Which excitation classes a density-matrix bound needs: aminodiacetylene (C₄H₃N), (8e, 8o)

The model geometry is Cs, with these bond lengths in Å: C1–C2 1.20; C2–C3 1.35; C3–C4 1.22; C4–N 1.33; C1–H1 1.05; N–H2, N–H3 1.04. Angles: C2–C1–H1 180°, C1–C2–C3 180°, C2–C3–C4 180°, C3–C4–N 180°, H2–N–C4 115°, H2–N–H3 109°. H is the Coulomb Hamiltonian of 8 electrons in the 8 natural orbitals of a ¹A′ CASSCF/def2-SVP solution, with 13 inner orbitals (12 a′, 1 a″) kept full. This finite model is defined by its integrals in double precision, and its lower bounds say nothing about the continuum.

Orbitals (Cs labels; main atomic weights):
1 (a′): π(C–C); C3 2p 39%, C2 2p 30%, C4 2p 16%
2 (a″): π(C–C); C3 2p 33%, C2 2p 32%, C4 2p 18%
3 (a′): π(C1–C2, C3–C4); C1 2p 38%, C4 2p 23%, C2 2p 19%
4 (a″): π(C1–C2, C3–C4); C1 2p 32%, C4 2p 32%, C2 2p 18%
5 (a″): π*(C1–C2, C3–C4); C1 2p 33%, C4 2p 31%, C3 2p 18%
6 (a′): π*(C1–C2, C3–C4); C1 2p 34%, C4 2p 29%, C2 2p 22%
7 (a″): π*(C–C); C2/C3 2p 65%, C1 2p 18%
8 (a′): π*(C–C); C3 2p 33%, C2 2p 28%, C4 2p 22%

The determinant Φ with occupations |22220000⟩ lies at −207.3685 hartree. E is H's lowest singlet eigenvalue, in millihartree (mEh) from there, and −E will be called the correlation energy. If operators are sorted by whether each index is filled or empty in Φ, which classes tighten the lower bound?

Energy bounds are rounded outwards (lower ones down, upper ones up). The gaps and percentages that follow come from the printed numbers.

⟨H⟩ is linear in the one- and two-electron density matrices (the moments), so its minimum under conditions that every state obeys is a lower bound, here certified in interval arithmetic. The minimizing moments are called the optimum. With annihilators a, occupations n = a†a and their total N, ⟨B†B⟩ ≥ 0 for any linear combination B of monomials aa (D), a†a† (Q) or a†a (G). For aaa (T1) or a†aa (T2), the three-electron terms cancel in ⟨B†B + BB†⟩ ≥ 0. The moments are spin-invariant, and obey the sum rules ⟨X(N − 8)⟩ = ⟨XS_z⟩ = 0 for X = 1 or a†a.

Full CI (900 ¹A′ functions) gives a state Ψ with the leading weights |22220000⟩ 0.885, |22111100⟩ 0.015, |21211010⟩ 0.014, |12120101⟩ 0.012, |22202000⟩ 0.012, |22020200⟩ 0.011 and occupations 1.955, 1.951, 1.928, 1.925, 0.083, 0.077, 0.042, 0.041. Ψ proves E ≤ −136.888 and is numerically exact, so a lower bound's gap to that is its own slack. DQG gives E ≥ −150.42 in 0.3 s, a gap of 13.532 mEh, or 9.9% of the correlation energy.

Write o for an annihilator on the filled orbitals 1, 2, 3 and 4, and v for one on the empty 5, 6, 7 and 8. The column Φ has ⟨B†B⟩, or ⟨B†B + BB†⟩, in Φ for a monomial B on distinct spin orbitals. Moments are uncertified. Barring one class of monomials from the B of DQG gives:
class | monomials | Φ | E ≥ without it | factor on the gap
oo (D) | C(8,2) = 28 | 1 | −154.00 | ×1.26
ov (D) | 8×8 = 64 | 0 | −151.99 | ×1.12
vv (D) | C(8,2) = 28 | 0 | −153.91 | ×1.26
o†o† (Q) | C(8,2) = 28 | 0 | −152.93 | ×1.19
o†v† (Q) | 8×8 = 64 | 0 | −151.23 | ×1.06
v†v† (Q) | C(8,2) = 28 | 1 | −152.92 | ×1.18
o†o (G) | 8×8 = 64 | 0 | −988 | ×62.9
o†v (G) | 8×8 = 64 | 0 | −692 | ×41.0
v†o (G) | 8×8 = 64 | 1 | −662 | ×38.8
v†v (G) | 8×8 = 64 | 0 | −1026 | ×65.7

Without oo, the optimum violates D, for example on orbitals 1 [π(C–C)], 3 [π(C1–C2, C3–C4)] and 8 [π*(C–C)]. Take B₁ = a₁↓a₁↑, B₂ = a₃↓a₃↑ and B₃ = a₈↓a₈↑.
rounded mean of | Ψ | optimum
B₁†B₁ = n₁↑n₁↓ | 0.962 | 0.962
B₂†B₂ = n₃↑n₃↓ | 0.943 | 0.942
B₃†B₃ = n₈↑n₈↓ | 0.006 | 0.007
B₁†B₂ = a†₁↑a†₁↓a₃↓a₃↑ | 0.009 | 0.014
B₁†B₃ = a†₁↑a†₁↓a₈↓a₈↑ | −0.050 | −0.089
B₂†B₃ = a†₃↑a†₃↓a₈↓a₈↑ | −0.047 | −0.069
For B = B₁ + B₂ + 9B₃, the last column gives ⟨B†B⟩ = 0.962 + 0.942 + 81×0.007 + 2×0.014 − 18×0.089 − 18×0.069 = −0.345, against 0.663 in Ψ.

Without o†o†, the optimum violates Q, for example on orbitals 3, 4 [π(C1–C2, C3–C4)] and 5, 6 [π*(C1–C2, C3–C4)]. Take B₁ = a†₅↑a†₆↑ and B₂ = a†₃↑a†₄↑.
rounded mean of | Ψ | optimum
B₁†B₁ = (1−n₅↑)(1−n₆↑) = 1 − n₅↑ − n₆↑ + n₅↑n₆↑ | 0.925 | 0.918
B₂†B₂ = (1−n₃↑)(1−n₄↑) = 1 − n₃↑ − n₄↑ + n₃↑n₄↑ | 0.005 | 0.001
B₁†B₂ = a₆↑a₅↑a†₃↑a†₄↑ = a†₃↑a†₄↑a₆↑a₅↑ | −0.047 | −0.062
In the last column the cross term's size exceeds the Cauchy–Schwarz limit √(0.918×0.001) = 0.030. For B = B₁ + 10B₂, ⟨B†B⟩ = 0.918 + 100×0.001 − 20×0.062 = −0.222, against 0.485 in Ψ.

Without v†v, the optimum violates G, for example on orbitals 2 [π(C–C)], 4 [π(C1–C2, C3–C4)], 5, 6 [π*(C1–C2, C3–C4)] and 7, 8 [π*(C–C)]. Take B₁ = a†₄↑a₂↑, B₂ = a†₆↓a₈↓ and B₃ = a†₅↑a₇↑.
rounded mean of | Ψ | optimum
B₁†B₁ = n₂↑(1−n₄↑) = n₂↑ − n₂↑n₄↑ | 0.037 | 0.431
B₂†B₂ = (1−n₆↓)n₈↓ = n₈↓ − n₆↓n₈↓ | 0.019 | 0.342
B₃†B₃ = (1−n₅↑)n₇↑ = n₇↑ − n₅↑n₇↑ | 0.020 | 0.340
B₁†B₂ = a†₂↑a₄↑a†₆↓a₈↓ = a†₂↑a†₆↓a₈↓a₄↑ | −0.005 | −0.349
B₁†B₃ = a†₂↑a₄↑a†₅↑a₇↑ = a†₂↑a†₅↑a₇↑a₄↑ | −0.012 | −0.351
B₂†B₃ = a†₈↓a₆↓a†₅↑a₇↑ = −a†₅↑a†₈↓a₇↑a₆↓ | 0.003 | −0.157
For B = B₁ + B₂ + B₃, the last column gives ⟨B†B⟩ = 0.431 + 0.342 + 0.340 − 2×0.349 − 2×0.351 − 2×0.157 = −0.601, against 0.048 in Ψ.

Now add one three-index class to DQG. An eigenvalue is the least value of a condition's mean square over B with coefficients of norm 1, here at the DQG optimum (– if above −10⁻⁵).
class | monomials | Φ | eigenvalue | E ≥ | gap closed
ooo (T1) | C(8,3) = 56 | 1 | – | −150.42 | 0%
oov (T1) | C(8,2)×8 = 224 | 0 | −0.0086 | −147.97 | 18%
ovv (T1) | 8×C(8,2) = 224 | 0 | −0.0095 | −147.60 | 21%
vvv (T1) | C(8,3) = 56 | 1 | – | −150.42 | 0%
o†oo (T2) | 8×C(8,2) = 224 | 0 | – | −150.42 | 0%
o†ov (T2) | 8×8×8 = 512 | 0 | −0.0091 | −148.33 | 15%
o†vv (T2) | 8×C(8,2) = 224 | 1 | – | −150.42 | 0%
v†oo (T2) | 8×C(8,2) = 224 | 1 | – | −150.42 | 0%
v†ov (T2) | 8×8×8 = 512 | 0 | −0.0094 | −147.33 | 23%
v†vv (T2) | 8×C(8,2) = 224 | 0 | – | −150.42 | 0%

Within v†ov, the DQG optimum violates T2, for example on orbitals 1 [π(C–C)], 3 [π(C1–C2, C3–C4)], 6 [π*(C1–C2, C3–C4)] and 7, 8 [π*(C–C)]. Take B₁ = a†₇↓a₆↑a₁↑ and B₂ = a†₇↓a₈↑a₃↑ (braces are anticommutators).
rounded mean of | Ψ | DQG
{B₁†, B₁} = n₁↑n₆↑(1−n₇↓) + (1−n₁↑)(1−n₆↑)n₇↓ = n₇↓ + n₁↑n₆↑ − n₁↑n₇↓ − n₆↑n₇↓ | 0.0236 | 0.0307
{B₂†, B₂} = n₃↑(1−n₇↓)n₈↑ + (1−n₃↑)n₇↓(1−n₈↑) | 0.0080 | 0.0013
{B₁†, B₂} = [(1−n₇↓) + n₇↓]a†₁↑a†₆↑a₈↑a₃↑ = a†₁↑a†₆↑a₈↑a₃↑ | 0.0110 | 0.0097
In the last column the cross term's size exceeds the Cauchy–Schwarz limit √(0.0307×0.0013) = 0.0063. For B = B₁ − 3B₂, ⟨B†B + BB†⟩ = 0.0307 + 9×0.0013 − 6×0.0097 = −0.0158, against 0.0296 in Ψ. Alone, this 2×2 block gains next to nothing.

Two classes in the same B also bring their cross terms. The best six of the 21 pairs within T1 or T2:
pair | their separate shares | E ≥ | gap closed
o†ov with v†vv | 15% and 0% | −144.95 | 40%
o†oo with v†ov | 0% and 23% | −145.11 | 39%
oov with ovv | 18% and 21% | −145.89 | 33%
o†vv with v†ov | 0% and 23% | −146.08 | 32%
o†ov with v†ov | 15% and 23% | −146.13 | 32%
v†oo with v†ov | 0% and 23% | −147.04 | 25%

Across o†ov and v†vv, the DQG optimum violates T2, for example on orbitals 1, 2 [π(C–C)], 4 [π(C1–C2, C3–C4)], 5 [π*(C1–C2, C3–C4)] and 7, 8 [π*(C–C)]. Take B₁ = a†₁↓a₇↑a₄↑, B₂ = a†₈↓a₇↑a₅↑ and B₃ = a†₁↓a₅↑a₂↑.
rounded mean of | Ψ | DQG
{B₁†, B₁} = (1−n₁↓)n₄↑n₇↑ + n₁↓(1−n₄↑)(1−n₇↑) = n₁↓ − n₁↓n₄↑ − n₁↓n₇↑ + n₄↑n₇↑ | 0.0247 | 0.0318
{B₂†, B₂} = n₅↑n₇↑(1−n₈↓) + (1−n₅↑)(1−n₇↑)n₈↓ | 0.0143 | 0.0151
{B₃†, B₃} = (1−n₁↓)n₂↑n₅↑ + n₁↓(1−n₂↑)(1−n₅↑) | 0.0083 | 0.0028
{B₁†, B₂} = [n₇↑ + (1−n₇↑)]a†₄↑a†₈↓a₅↑a₁↓ = a†₄↑a†₈↓a₅↑a₁↓ | −0.0035 | 0.0006
{B₁†, B₃} = [(1−n₁↓) + n₁↓]a†₄↑a†₇↑a₅↑a₂↑ = a†₄↑a†₇↑a₅↑a₂↑ | −0.0120 | −0.0109
{B₂†, B₃} = −[n₅↑ + (1−n₅↑)]a†₁↓a†₇↑a₈↓a₂↑ = −a†₁↓a†₇↑a₈↓a₂↑ | 0.0025 | 0.0062
For B = B₁ − B₂ + 2B₃, the last column gives ⟨B†B + BB†⟩ = 0.0318 + 0.0151 + 4×0.0028 − 2×0.0006 − 4×0.0109 − 4×0.0062 = −0.0115, against 0.0212 in Ψ. Alone, this 3×3 block gives E ≥ −150.38, closing 0.3% of the gap.

Across o†oo and v†ov, the DQG optimum violates T2, for example on orbitals 1, 2 [π(C–C)], 3 [π(C1–C2, C3–C4)], 5, 6 [π*(C1–C2, C3–C4)] and 7, 8 [π*(C–C)]. Take B₁ = a†₂↓a₃↑a₁↑, B₂ = a†₅↓a₆↑a₃↑ and B₃ = a†₇↓a₈↑a₃↑.
rounded mean of | Ψ | DQG
{B₁†, B₁} = n₁↑(1−n₂↓)n₃↑ + (1−n₁↑)n₂↓(1−n₃↑) = n₂↓ − n₁↑n₂↓ + n₁↑n₃↑ − n₂↓n₃↑ | 0.0174 | 0.0209
{B₂†, B₂} = n₃↑(1−n₅↓)n₆↑ + (1−n₃↑)n₅↓(1−n₆↑) | 0.0145 | 0.0089
{B₃†, B₃} = n₃↑(1−n₇↓)n₈↑ + (1−n₃↑)n₇↓(1−n₈↑) | 0.0080 | 0.0013
{B₁†, B₂} = −[n₃↑ + (1−n₃↑)]a†₁↑a†₅↓a₆↑a₂↓ = −a†₁↑a†₅↓a₆↑a₂↓ | 0.0096 | 0.0098
{B₁†, B₃} = −[n₃↑ + (1−n₃↑)]a†₁↑a†₇↓a₈↑a₂↓ = −a†₁↑a†₇↓a₈↑a₂↓ | 0.0025 | 0.0062
{B₂†, B₃} = [n₃↑ + (1−n₃↑)]a†₆↑a†₇↓a₈↑a₅↓ = a†₆↑a†₇↓a₈↑a₅↓ | −0.0030 | −0.0010
For B = B₁ − B₂ − 2B₃, the last column gives ⟨B†B + BB†⟩ = 0.0209 + 0.0089 + 4×0.0013 − 2×0.0098 − 4×0.0062 − 4×0.0010 = −0.0134, against 0.0227 in Ψ. Alone, this 3×3 block gives E ≥ −150.39, closing 0.2% of the gap.

From the best pair, classes are added according to the eigenvalue that they expose at the last optimum.
added | eigenvalue | spin-adapted operators | E ≥ | gap over −E | DQG gap closed | seconds
o†ov, v†vv | −0.013 | 280 | −144.95 | 5.9% | 40% | 0.6
v†oo | −0.011 | 368 | −142.42 | 4.0% | 59% | 0.9
v†ov | −0.0034 | 560 | −140.53 | 2.7% | 73% | 2.3
o†oo | −0.0012 | 648 | −139.17 | 1.7% | 83% | 2.9
o†vv | −0.00034 | 736 | −138.511 | 1.2% | 88% | 3.2
ooo, oov, ovv, vvv | not calculated | 960 | −138.511 | 1.2% | 88% | 4.3

With 29% of the operators, o†ov and v†vv bring 46% of what all of T1 and T2 bring.